Freezing one spin at a time: a lower bound for a 12-site piece of the triangular lattice in the Hubbard model

The sites, with one orbital each, lie on a triangular grid:

 1   2   3
       4   5   6   7
             8   9  10
              11  12

The 20 nearest-neighbour bonds are 1–2–…–7, 8–9–10, 11–12, 2–4, 3–5, 5–8, 6–8, 6–9, 7–9, 7–10, 8–11, 9–11, 9–12 and 10–12. The Hamiltonian is H = −t Σ hᵢⱼ + U Σ nᵢ↑nᵢ↓, where hᵢⱼ = Σσ (c†ᵢσ cⱼσ + h.c.) hops along a bond. Here t = 1 and U = 6, so energies are in units of t.

We bound E₀, the lowest energy of this finite lattice model with 12 electrons, from below using only 12×12 matrices.

Bounds are rounded outwards (lower ones down, upper ones up), unless marked “about”. Gaps and percentages come from the printed numbers.

The one-electron levels are −3.830, −2.686, −1.433, −1, −0.504, 0.531, 1 (twice), 1.196, 1.586, 2 and 2.140, so 12 free electrons close a shell below a gap of 0.469. Minimizing the one-body part and the interaction separately gives about −17.84. From above, the best determinant found, with Sᶻ = 1, gives −4.818 and a Lanczos vector of spin 0 over 853,776 determinants gives E₀ ≤ −6.065, a correlation energy of 1.247.

Every multiplet has a state with six electrons of each spin. Write H = H↑ + H↓, where H↑ has the up spins' one-body terms and half of the interaction. The down electrons don't move in H↑ (a Falicov–Kimball model), so its minimum is found by freezing them on six sites, raising those by 3, and filling the lowest six levels. H↓ has the same minimum. There are 924 patterns, in 370 symmetry classes, and all were bounded in interval arithmetic in 0.01 s. These are the lowest eight and the highest two. A bond is cut if just one of its ends holds a frozen electron.

frozen on | equivalent patterns | bonds cut | moving electrons there | energy ≥
{3, 4, 6, 9, 10, 11} | 2 | 14 | 0.89 | −4.1569
{2, 5, 6, 9, 10, 11} | 2 | 15 | 0.81 | −4.0749
{2, 3, 6, 9, 10, 11} | 4 | 14 | 0.87 | −4.0098
{3, 4, 6, 8, 9, 10} | 2 | 13 | 0.93 | −4.0032
{2, 3, 6, 8, 9, 10} | 4 | 13 | 0.93 | −3.9660
{2, 3, 5, 8, 9, 10} | 4 | 13 | 0.91 | −3.9391
{2, 3, 5, 6, 9, 10} | 4 | 13 | 0.90 | −3.9283
{2, 3, 5, 9, 10, 11} | 4 | 14 | 0.86 | −3.9101
{1, 2, 3, 4, 5, 6} | 2 | 4 | 1.23 | −2.4301
{1, 2, 3, 4, 10, 12} | 1 | 6 | 0.85 | −2.3257

With {3, 4, 6, 9, 10, 11} frozen, the filled levels are −2.454, −1.527, −0.978, −0.303, 0.210 and 0.895, and the next is 3.101. Before rounding, the filled levels add up to the table's first energy, so E₀ ≥ 2×(−4.1569) = −8.3138. That closes 81% of the distance from −17.84 to the upper bound and leaves 180% of the correlation energy.

Nothing yet makes the frozen and the moving electrons share one density, as the two spins do at Sᶻ = 0 in any multiplet. Adding Σ wᵢ(nᵢ↑ − nᵢ↓) to H↑ and subtracting it from H↓ leaves H unchanged, and keeps the halves mirror images. A moving electron now pays wᵢ and a frozen one −wᵢ. The table gives mean densities per spin and site for the pattern above, each rounded on its own, and tuned values of w, with w₁ = 0.

equivalent sites | frozen | moving | trial state | w
1 | 0 | 0.98 | 0.51 | 0
2 | 0 | 0.84 | 0.51 | −0.04
3, 4 | 1 | 0.16 | 0.48 | −0.12
5 | 0 | 0.83 | 0.51 | −0.15
6, 8 | 1/2 | 0.47 | 0.50 | −0.21
7, 11 | 1/2 | 0.48 | 0.50 | −0.15
9 | 1 | 0.18 | 0.50 | −0.38
10, 12 | 1/2 | 0.47 | 0.51 | −0.13

lowest patterns now | bonds cut | filled levels' sum ≥ | Σw over the pattern | energy ≥
{2, 3, 5, 9, 10, 11} | 14 | −4.7570 | −0.97 | −3.7870
{1, 3, 4, 6, 10, 11} | 15 | −4.5168 | −0.73 | −3.7868
{1, 3, 4, 6, 8, 10} | 14 | −4.5767 | −0.79 | −3.7867
{1, 3, 4, 9, 10, 11} | 13 | −4.6851 | −0.9 | −3.7851
{2, 5, 6, 9, 10, 11} | 15 | −4.8410 | −1.06 | −3.7810
{3, 4, 6, 9, 10, 11} | 14 | −4.8892 | −1.11 | −3.7792

So E₀ ≥ 2×(−3.7870) = −7.5740, and the gap shrinks by 33%, to 121% of the correlation energy. For other U and electron numbers N the same steps give:

U | N | a lowest pattern at w = 0 | bonds cut | E₀ ≥ | with tuned w | E₀ ≤ (determinant)
−4 | 12 | {1, 2, 5, 6, 10, 11} | 14 | −34.438 | −33.925 | −31.743
0.5 | 12 | {3, 4, 6, 8, 9, 10} | 13 | −16.656 | −16.338 | −16.268
2 | 12 | {3, 4, 6, 8, 9, 10} | 13 | −13.520 | −12.749 | −11.628
4 | 12 | {3, 4, 6, 9, 10, 11} | 14 | −10.438 | −9.539 | −6.893
8 | 12 | {3, 4, 6, 9, 10, 11} | 14 | −6.787 | −6.262 | −3.680
16 | 12 | {2, 5, 6, 9, 10, 11} | 15 | −3.788 | −3.571 | −1.868
6 | 6 | {1, 7, 11} | 7 | −14.809 | −13.565 | −11.768
6 | 8 | {1, 3, 10, 12} | 8 | −14.288 | −13.947 | −11.054
6 | 10 | {1, 3, 6, 10, 11} | 14 | −12.108 | −11.948 | −9.017
6 | 14 | {2, 3, 4, 5, 6, 8, 9} | 7 | 0.062 | 1.136 | 4.260
6 | 16 | {5, 6, 7, 8, 9, 10, 11, 12} | 2 | 11.518 | 12.492 | 14.817
6 | 18 | {3, 5, 6, 7, 8, 9, 10, 11, 12} | 3 | 25.224 | 26.035 | 27.079